Raising a lower bound with dressed operators: two Si–N π bonds and one unpaired electron of SiN at 1.38 Å

SiN, with its nuclei 1.38 Å apart along z. We keep 5 electrons in 5 atom-centred combinations of ROHF/cc-pVDZ orbitals of the doublet, and freeze the other 16. They are 1 = px(Si), 2 = px(N), 3 = py(Si), 4 = py(N), 5 = sp(N).

Let a_p and b_p remove an up and a down electron from orbital p, and E_pq = a_p†a_q + b_p†b_q. Then H = Σ h_pq E_pq + ½ Σ (pq|rs) (E_pq E_rs − δ_qr E_ps) is defined by these rounded integrals, with h_pq = h_qp and (pq|rs) = (qp|rs) = (rs|pq). Any others are set to zero. That can drop small repulsion integrals, apart from their mean field, which we add to h. With that and the rounding, this H is only a model of the active space. Energies are in millihartree.
h11 = −1442, h22 = −2635, h33 = −1442, h44 = −2635, h55 = −2614, h12 = −138, h34 = −138
(11|11) = 385, (11|22) = 306, (11|33) = 340, (11|44) = 295, (11|55) = 288, (22|22) = 707, (22|33) = 295, (22|44) = 636, (22|55) = 612, (33|33) = 385, (33|44) = 306, (33|55) = 288, (44|44) = 707, (44|55) = 612, (55|55) = 673
(12|12) = 9, (13|13) = 22, (15|15) = 5, (24|24) = 36, (25|25) = 40, (34|34) = 9, (35|35) = 5, (45|45) = 40
(11|12) = 5, (11|34) = 3, (22|12) = −4, (22|34) = −4, (33|12) = 3, (33|34) = 5, (44|12) = −4, (44|34) = −4, (55|12) = −9, (55|34) = −9
(12|34) = 6, (13|24) = 5, (15|25) = −4, (35|45) = −4

E₀ is the lowest energy of this finite-basis H for 5 electrons with total spin 1/2. ⟨H⟩ is linear in the moments γ_pq = ⟨E_pq⟩ and Γ(pq|rs) = ⟨E_pq E_rs⟩ − δ_qr γ_ps, the spin-free one- and two-electron reduced density matrices (RDMs). As H is real, we can take the state to be real, with γ_pq = γ_qp and Γ(pq|rs) = Γ(rs|pq) = Γ(qp|sr). Minimizing ⟨H⟩ over all values of the moments that meet a chosen set of necessary conditions is a semidefinite program, and gives a lower bound (the variational 2-RDM method, or bootstrap).

Our operators are the excitations E_pq, the triplet excitations M_pq = √6 b_p†a_q, the singlet pairs S_pq = b_q a_p + b_p a_q, the triplet pairs T_pq = √6 a_q a_p, the hole pairs S† and T†, and c_p = √2 a_p and c†. The square roots only clear fractions. Averaging a state over all directions of its spin leaves γ and Γ unchanged, so we always do so, for trial states too. Then γ and Γ determine the averages of our operators' products, through ⟨a_p†a_q⟩ = γ_pq/2, ⟨a_p†b_r†b_s a_q⟩ = [2Γ(pq|rs) + Γ(ps|rq)]/6 and ⟨a_p†a_r†a_s a_q⟩ = [Γ(pq|rs) − Γ(ps|rq)]/6, and the same with a and b exchanged.

The N-representability conditions that we impose are:
- Sum rules, two for the number of electrons and one for the total spin: Σ γ_pp = 5, Σ_r Γ(pq|rr) = 4γ_pq and Σ Γ(pq|qp) = −4.
- The square O†O has ⟨O†O⟩ ≥ 0 for every real combination O of the operators in a chosen basis, so that their moment matrix ⟨A†B⟩ is positive semidefinite. It has a block for each type of operator, and the constant 1 counts as type E. Complete blocks give the P (S, T), Q (S†, T†) and G (E, M) conditions.

For a cubic operator O, the three-body terms cancel in the anticommutator {O†, O} = O†O + OO†, which we take as its square. So ⟨{O†, O}⟩ ≥ 0 is one more condition on the same moments (Erdahl). Cubic operators in the basis get blocks of their own, with entries ⟨{A†, B}⟩. The blocks Ec and Ma hold the products E_pq c_r (spin 1/2) and M_pq a_r (spin 3/2), and if complete they give the T2 condition. Sc and Ta hold S_pq c_r (spin 1/2) and T_pq a_r (spin 3/2), and give T1. Not all are independent, as S_pq c_r + S_qr c_p + S_rp c_q = 0.

This H is small enough to diagonalize, so we do that first. To make a trial state, we take the main kets of the exact lowest state, and optimize and round their amplitudes. This trial state, which we don't normalize, gives an upper bound. In its kets, pq creates the singlet pair a_p†b_q† + a_q†b_p†, pp creates a_p†b_p†, and a lone p creates a_p†.
ψ = 200|22 44 5⟩ + 195|12 44 5⟩ + 195|22 34 5⟩ + 92|12 34 5⟩ + 83|11 44 5⟩ + 83|22 33 5⟩ + 31|11 34 5⟩ + 31|12 33 5⟩ + 27|22 45 3⟩ + 27|25 44 1⟩ + 15|14 35 2⟩ + 15|15 23 4⟩ − 6|13 24 5⟩ − 5|11 22 5⟩ + 5|11 33 5⟩ − 5|33 44 5⟩ + 4|11 45 3⟩ + 4|25 33 1⟩
Its energy is U ≈ −7453.793, and its correlation energy, counted from the determinant of its most occupied natural orbitals, is 47. The orbitals hold 0.55, 1.45, 0.55, 1.45 and 1.00 electrons. By the gap we mean U minus the lower bound, and by a gain or loss a rise or fall of the lower bound. We also use E₀ to judge our progress and decide when to stop.

We start with every linear and quadratic operator in the basis. The bound is then −7459.55.

The solver's cost grows with the size of the moment matrix, so here we add dressed operators: fixed combinations of up to 4 terms, each of which takes only one row. To find candidates, we take the matrix that each cubic block would have if it were complete, as 1 − θ times its value at the minimizer plus θ times its value in ψ. We search it for small submatrices with a negative eigenvalue, and round the lowest eigenvectors of the most promising. There are three ways to use each: imposing only its own square, adding it to the basis as one operator, so that it can mix with the others in its block, and adding each of its terms separately. Each way includes the one before. At each step we try each candidate as one operator, and keep the one that gains most. Afterwards we compare the three ways for the winner and a random sample of the others. Choices are made before rounding, and ties or very near ties are broken arbitrarily. Gains, losses and computed bounds follow from the rounded gaps, so a very small gain or loss shows as zero. Moments, matrix entries, weights and other diagnostics are each rounded from unrounded values, so they can disagree in the last digits, or show as zero when small. Numbers are computed in floating point unless they are called proved. Proved bounds are rounded outwards, and the windows between them come from the printed numbers, as do percentages. By the minimizer we mean the optimal moments, taken near their analytic centre if they aren't unique.

The dual solution is a certificate: it writes ⟨H⟩ as the bound plus nonnegative terms, such as weighted squares. A term's slack is its value in ψ, so the slacks add up to the gap and show where the bound, or ψ, falls short. In a tight certificate, an operator's square can therefore have a large weight only if the operator nearly annihilates ψ. A certificate's split into squares isn't unique, so squares that we quote in different places can come from different splits. If a square averages to −v at the minimizer, forcing it up to zero should raise the bound by about kv²/2, where k is its stiffness. A new operator often gains more than that, since it allows other squares too. One extra solve gives the stiffness of every square: 1/k = gᵀ(∇²Φ)⁻¹g, where g is the gradient of that average with respect to the independent moments, and Φ = −μ Σ log det is the interior-point solver's barrier, summed over the blocks and scalar inequalities, at the central path's point with μ = gap/200.

Step 1. The gap is 5.76. We try 8 candidates, and show 4.
Slack in each block or other part of the certificate, leaving out any that rounds to zero: E 2.6, M 0.9, S† 1.5, T 0.8.
The off-diagonal moments that lower the minimizer's energy most, relative to ψ, are Γ(25|52) = −0.86 (−0.82 in ψ; coefficient 40 in ⟨H⟩, counting every term with this moment), Γ(45|54) = −0.86 (−0.82 in ψ; coefficient 40 in ⟨H⟩) and Γ(24|24) = −0.018 (−0.007 in ψ; coefficient 36 in ⟨H⟩).
The minimizer has Γ(45|54) = −0.86 (−0.82 in ψ; coefficient 40 in ⟨H⟩) and γ55 = 1.015 (1.000 in ψ). For A = S45c3 and B = S34c5,
⟨{A†, A}⟩ = 4 − 2γ33 − 2γ44 − 2γ55 + Γ(33|44) + Γ(33|55) + 2Γ(44|55) + 2Γ(45|54) = 0.212
⟨{A†, B}⟩ = −2 + γ33 + γ44 + γ55 − Γ(33|44) − Γ(34|43) + Γ(35|53) − Γ(44|55) − Γ(45|54) = −0.702, ⟨{B†, B}⟩ = 4 − 2γ33 − 2γ44 − 2γ55 + 2Γ(33|44) + Γ(33|55) + 2Γ(34|43) + Γ(44|55) = 1.94
So O = A + 0.4B has ⟨{O†, O}⟩ = −0.039, against 0.0010 in ψ.
θ | O | ⟨{O†, O}⟩ | in ψ | k | kv²/2 | gain from its square | as one operator | as separate terms
0 | S45c3 − 0.6 S35c4 | −0.11 | 0.003 | 320 | 1.9 | 1.30 | 1.30 | 1.36
0 | S25c3 + S45c1 − 0.6 S15c4 − 0.6 S35c2 | −0.21 | 0.010 | 200 | 4.4 | 3.25 | 3.25 | 3.26
0 | S45c3 + 0.4 S34c5 | −0.039 | 0.0010 | 1600 | 1.2 | 1.06 | 1.06 | 1.36
0 | T12a4 + 0.5 T12a3 | −0.0055 | 0.019 | 630 | 0.01 | 0.03 | 0.03 | 0.03
We keep S25c3 + S45c1 − 0.6 S15c4 − 0.6 S35c2. To see why S45c1 and S35c2 go together, note that S45c1|12 44 5⟩ = S35c2|22 34 5⟩. These kets have amplitudes 195 and 195 in ψ, so they cancel in S45c1 − S35c2. Its square averages to 0.076 in ψ, against 0.69 for S45c1 alone.

Step 2. The gap is 2.508. We try 10 candidates, and show 5.
Terms with most slack, taking at most one from each block: the square of E11 + E33 + 0.53 E21 − 0.96 + … with weight 131 has 0.9; the square of T12 + T34 with weight 8.6 has 0.27.
Off the diagonal, the energy is lowered most by Γ(25|52) = −0.841 (−0.822 in ψ; coefficient 40 in ⟨H⟩), Γ(45|54) = −0.841 (−0.822 in ψ; coefficient 40 in ⟨H⟩), Γ(24|24) = −0.014 (−0.007 in ψ; coefficient 36 in ⟨H⟩) and Γ(12|12) = 0.213 (0.236 in ψ; coefficient 9 in ⟨H⟩).
The minimizer has Γ(44|44) = 0.93 (0.97 in ψ) and Γ(33|34) = 0.164 (0.181 in ψ; coefficient 10 in ⟨H⟩). For A = S44c3, B = S33c4 and C = S11c4,
⟨{A†, A}⟩ = 8 − 4γ33 − 8γ44 + 4Γ(33|44) + 4Γ(44|44) = −0.001
⟨{A†, B}⟩ = 4γ34 − 4Γ(33|34) − 4Γ(34|44) = 0.031, ⟨{B†, B}⟩ = 8 − 8γ33 − 4γ44 + 4Γ(33|33) + 4Γ(33|44) = 0.03
⟨{A†, C}⟩ = −4Γ(13|14) = 0.06, ⟨{B†, C}⟩ = 4Γ(13|13) = −0.05, ⟨{C†, C}⟩ = 8 − 8γ11 − 4γ44 + 4Γ(11|11) + 4Γ(11|44) = 1.57
So O = A − 0.6B − 0.1C has ⟨{O†, O}⟩ = −0.030, against 0.010 in ψ.
θ | O | ⟨{O†, O}⟩ | in ψ | k | kv²/2 | gain from its square | as one operator | as separate terms
0 | E42c1 + 0.6 E31c1 − 0.4 E41c2 | −0.012 | 0.0072 | 830 | 0.060 | 0.053 | 0.053 | 0.071
0.7 | E42c1 + 0.8 E31c1 − 0.2 E41c2 | −0.0093 | 0.0026 | 2100 | 0.091 | 0.065 | 0.065 | 0.071
0 | S25c1 + S45c3 − 0.6 S15c2 − 0.6 S35c4 | −0.047 | 0.0023 | 440 | 0.49 | 0.670 | 0.670 | 0.686
0 | S44c3 − 0.6 S33c4 − 0.1 S11c4 | −0.030 | 0.010 | 150 | 0.068 | 0.070 | 0.070 | 0.089
0 | T12a5 + T34a5 | −0.043 | 0.0008 | 450 | 0.42 | 0.471 | 0.471 | 0.471
We keep S25c1 + S45c3 − 0.6 S15c2 − 0.6 S35c4. Note that S45c3|22 34 5⟩ = S35c4|22 34 5⟩ and S45c3|22 45 3⟩ = −2 S35c4|22 34 5⟩. In ψ, |22 34 5⟩ and |22 45 3⟩ have amplitudes 195 and 27, so they cancel in S45c3 − 0.72 S35c4. Its square averages to 0.0073 in ψ, against 0.28 for S45c3 alone.

Step 3. The gap is 1.838. We try 5 candidates.
Slack by part: E 1.15, M 0.23, S 0.08, S† 0.11, T 0.22, Sc 0.05.
Terms with most slack: the square of E11 + E33 + 0.53 E21 − 0.91 + … with weight 129 has 0.92; the square of M21 + M43 − 0.42 M22 − 0.42 M44 + … with weight 17 has 0.23.
The minimizer has γ55 = 1.05 (1.00 in ψ). For A = T14a5 and B = T23a5,
⟨{A†, A}⟩ = 6 − 3γ11 − 3γ44 − 3γ55 + Γ(11|44) + Γ(11|55) − Γ(14|41) − Γ(15|51) + Γ(44|55) − Γ(45|54) = 1.273
⟨{A†, B}⟩ = Γ(12|43) − Γ(13|42) = 1.285, ⟨{B†, B}⟩ = 6 − 3γ22 − 3γ33 − 3γ55 + Γ(22|33) + Γ(22|55) − Γ(23|32) − Γ(25|52) + Γ(33|55) − Γ(35|53) = 1.273
So O = A − B has ⟨{O†, O}⟩ = −0.024, against 0.011 in ψ.
θ | O | ⟨{O†, O}⟩ | in ψ | k | kv²/2 | gain from its square | as one operator | as separate terms
0 | E13c3 + E24c3 − 0.1 E25c5 | −0.0021 | 0.0019 | 5300 | 0.012 | 0.011 | 0.011 | 0.013
0 | S44c3 − 0.6 S33c4 | −0.038 | 0.0023 | 110 | 0.079 | 0.069 | 0.069 | 0.069
0 | S22c1 − 0.6 S11c2 | −0.038 | 0.0023 | 110 | 0.079 | 0.069 | 0.069 | 0.069
0 | T12a5 + T34a5 | −0.047 | 0.0008 | 280 | 0.31 | 0.219 | 0.219 | 0.219
0 | T14a5 − T23a5 | −0.024 | 0.011 | 220 | 0.063 | 0.043 | 0.043 | 0.043
We keep T12a5 + T34a5.

Step 4. The gap is 1.619. We try 7 candidates, and show 4.
The minimizer has γ44 = 1.440 (1.448 in ψ) and Γ(13|42) = −0.4216 (−0.4183 in ψ; coefficient 10 in ⟨H⟩). For A = E31c1 and B = E42c1,
⟨{A†, A}⟩ = γ33 + Γ(11|11) − Γ(11|33) = 0.4097
⟨{A†, B}⟩ = Γ(13|42) = −0.42162, ⟨{B†, B}⟩ = 2γ44 + Γ(11|22) − Γ(11|44) + 2Γ(24|42) = 0.4325
So O = A + 0.97B has ⟨{O†, O}⟩ = −0.0013, against 0.0017 in ψ.
θ | O | ⟨{O†, O}⟩ | in ψ | k | kv²/2 | gain from its square | as one operator | as separate terms
0 | E13c3 + E24c3 − 0.2 E25c5 | −0.0015 | 0.0019 | 3200 | 0.004 | 0.001 | 0.001 | 0.002
0 | E13c3 + 0.97 E24c3 | −0.0013 | 0.0017 | 3500 | 0.003 | 0.001 | 0.001 | 0.001
0 | E31c1 + 0.97 E42c1 | −0.0013 | 0.0017 | 3500 | 0.003 | 0.001 | 0.001 | 0.001
0.7 | S25c1 − 0.9 S15c2 + 0.13 S11c5 − 0.13 S22c5 | −0.052 | 0.011 | 5.9 | 0.008 | 0.005 | 0.014 | 0.034
We keep S25c1 − 0.9 S15c2 + 0.13 S11c5 − 0.13 S22c5. Note that S25c1|12 44 5⟩ = S15c2|12 44 5⟩ and S25c1|25 44 1⟩ = −2 S15c2|12 44 5⟩. In ψ, |12 44 5⟩ and |25 44 1⟩ have amplitudes 195 and 27, so they cancel in S25c1 − 0.72 S15c2. Its square averages to 0.0073 in ψ, against 0.28 for S25c1 alone.

Step 5. The gap is 1.605. We try 7 candidates, and show 5.
The minimizer has Γ(35|53) = −0.20 (−0.16 in ψ; coefficient 5 in ⟨H⟩) and γ55 = 1.011 (1.000 in ψ). For A = S45c3 and B = S34c5,
⟨{A†, A}⟩ = 4 − 2γ33 − 2γ44 − 2γ55 + Γ(33|44) + Γ(33|55) + 2Γ(44|55) + 2Γ(45|54) = 0.3235
⟨{A†, B}⟩ = −2 + γ33 + γ44 + γ55 − Γ(33|44) − Γ(34|43) + Γ(35|53) − Γ(44|55) − Γ(45|54) = −0.794, ⟨{B†, B}⟩ = 4 − 2γ33 − 2γ44 − 2γ55 + 2Γ(33|44) + Γ(33|55) + 2Γ(34|43) + Γ(44|55) = 1.907
So O = A + 0.4B has ⟨{O†, O}⟩ = −0.0066, against 0.0010 in ψ.
θ | O | ⟨{O†, O}⟩ | in ψ | k | kv²/2 | gain from its square | as one operator | as separate terms
0 | E53c4 − 0.8 E54c3 + 0.5 E53c3 − 0.5 E54c4 | −0.043 | 0.032 | 15 | 0.014 | 0.009 | 0.009 | 0.011
0 | S45c3 + 0.4 S34c5 | −0.0066 | 0.0010 | 2200 | 0.048 | 0.019 | 0.020 | 0.034
0.7 | S45c3 − 0.9 S35c4 + 0.12 S33c5 − 0.12 S44c5 | −0.057 | 0.012 | 46 | 0.075 | 0.029 | 0.044 | 0.054
0 | S45c3 − 0.7 S35c4 | −0.019 | 0.0052 | 180 | 0.032 | 0.018 | 0.019 | 0.034
0.7 | T12a5 + 0.4 T34a5 | −0.0047 | 0.0013 | 1800 | 0.020 | 0.015 | 0.015 | 0.015
We keep S45c3 − 0.9 S35c4 + 0.12 S33c5 − 0.12 S44c5.

Step 6. The gap is 1.561. We try 10 candidates, and show 5.
The minimizer has Γ(22|22) = 0.954 (0.970 in ψ). For A = S22c1, B = S11c2 and C = S55c2,
⟨{A†, A}⟩ = 8 − 4γ11 − 8γ22 + 4Γ(11|22) + 4Γ(22|22) = −0.001
⟨{A†, B}⟩ = 4γ12 − 4Γ(11|12) − 4Γ(12|22) = 0.007, ⟨{B†, B}⟩ = 8 − 8γ11 − 4γ22 + 4Γ(11|11) + 4Γ(11|22) = 0.009
⟨{A†, C}⟩ = −4Γ(15|25) = −0.008, ⟨{B†, C}⟩ = 4Γ(15|15) = 0.001, ⟨{C†, C}⟩ = 8 − 4γ22 − 8γ55 + 4Γ(22|55) + 4Γ(55|55) = 0.03
So O = A − 0.5B + 0.3C has ⟨{O†, O}⟩ = −0.0082, against 0.0021 in ψ.
θ | O | ⟨{O†, O}⟩ | in ψ | k | kv²/2 | gain from its square | as one operator | as separate terms
0 | E13c3 + E24c3 − 0.2 E25c5 | −0.0020 | 0.0019 | 3000 | 0.006 | 0.014 | 0.014 | 0.016
0 | S22c1 − 0.5 S11c2 + 0.3 S55c2 | −0.0082 | 0.0021 | 340 | 0.011 | 0.012 | 0.012 | 0.012
0.7 | S22c1 − 0.5 S11c2 + 0.3 S55c2 − 0.02 S33c2 | −0.0088 | 0.0012 | 350 | 0.014 | 0.015 | 0.015 | 0.016
0 | S25c1 − 0.7 S15c2 | −0.0071 | 0.0052 | 200 | 0.005 | 0.001 | 0.002 | 0.014
0 | T34a5 + 0.2 T12a5 | −0.00040 | 0.0019 | 1700 | <0.001 | 0.000 | 0.000 | 0.000
We keep S22c1 − 0.5 S11c2 + 0.3 S55c2 − 0.02 S33c2.

Step 7. The gap is 1.546. We try 9 candidates, and show 5.
The minimizer has Γ(44|44) = 0.955 (0.970 in ψ). For A = S44c3 and B = S33c4,
⟨{A†, A}⟩ = 8 − 4γ33 − 8γ44 + 4Γ(33|44) + 4Γ(44|44) = −0.004
⟨{A†, B}⟩ = 4γ34 − 4Γ(33|34) − 4Γ(34|44) = 0.005, ⟨{B†, B}⟩ = 8 − 8γ33 − 4γ44 + 4Γ(33|33) + 4Γ(33|44) = 0.006
So O = A − 0.4B has ⟨{O†, O}⟩ = −0.0070, against 0.0020 in ψ.
θ | O | ⟨{O†, O}⟩ | in ψ | k | kv²/2 | gain from its square | as one operator | as separate terms
0 | E24c3 + 0.85 E13c3 − 0.2 E25c5 − 0.15 E23c4 | −0.0024 | 0.0020 | 1500 | 0.004 | 0.006 | 0.006 | 0.013
0 | S44c3 + 0.3 S55c4 | −0.0067 | 0.0017 | 880 | 0.020 | 0.024 | 0.024 | 0.024
0.7 | S44c3 + 0.3 S55c4 − 0.03 S11c4 + 0.02 S22c4 | −0.0085 | 0.00046 | 820 | 0.030 | 0.033 | 0.033 | 0.033
0.7 | S44c3 − 0.5 S33c4 − 0.03 S11c4 | −0.0088 | 0.0012 | 360 | 0.014 | 0.026 | 0.026 | 0.027
0 | S44c3 − 0.4 S33c4 | −0.0070 | 0.0020 | 450 | 0.011 | 0.018 | 0.018 | 0.019
We keep S44c3 + 0.3 S55c4 − 0.03 S11c4 + 0.02 S22c4.

With 7 dressed operators, the bound is −7455.306 and the gap is 1.513. We stop here, because our limited search finds no candidate that gains much, though a wider one might. The operators' squares alone would leave a gap of 1.539, and their separate terms (22 operators) would leave 1.453.
For comparison, a greedy search with up to 7 plain operators picks these, with the gap after each: S15c4, S25c3, S35c2 and S45c1 → 2.498; T12a5 and T34a5 → 1.976. It takes one more step, to a gap of 1.975 with 7 operators added in all, but we undo it because it gains less per operator than this search's threshold for a last step, about 1.5% of the gap. For the dressed operators the threshold was 0.5%, so the comparison isn't on equal terms.

Completing every cubic block would leave a gap of 1.231.

The sum-of-squares certificate for the conditions that we chose, rounded to rational numbers and verified in exact arithmetic, proves E₀ ≥ −7455.307. These are some of its main squares:
weight | operator | slack
151 | E33 + 0.89 E11 + 0.57 E43 − 1.01 + … | 0.87
40 | E21 + 0.71 E11 − 0.58 E43 − 0.55 E22 + … | 0.11
35 | E24 − 0.61 E31 + 0.55 E13 − 0.44 E41 + … | 0.03
29 | S11 − 0.66 S12 + 0.34 S33 + 0.22 S22 + … | 0.02
28 | E42 − 0.69 E41 − 0.68 E23 − 0.64 E13 + … | 0.04
23 | T13 − 0.46 T14 − 0.43 T23 + 0.27 T24 | 0.07
The operator E21 − 0.6 E22 takes an electron from the antibonding combination of px(Si) and px(N), φ1 − 0.6φ2 (where φ_p is orbital p), which holds only 0.05 electrons. So its square averages to only 0.10 in ψ, against 1.0 for E21 alone.

With the trial state, we have proved −7455.307 ≤ E₀ ≤ −7453.793, a window of 1.514, or 3.2% of ψ's correlation energy. Our earlier diagonalization gave E₀ ≈ −7453.803, so the lower bound is off by 1.504 and the upper by 0.010.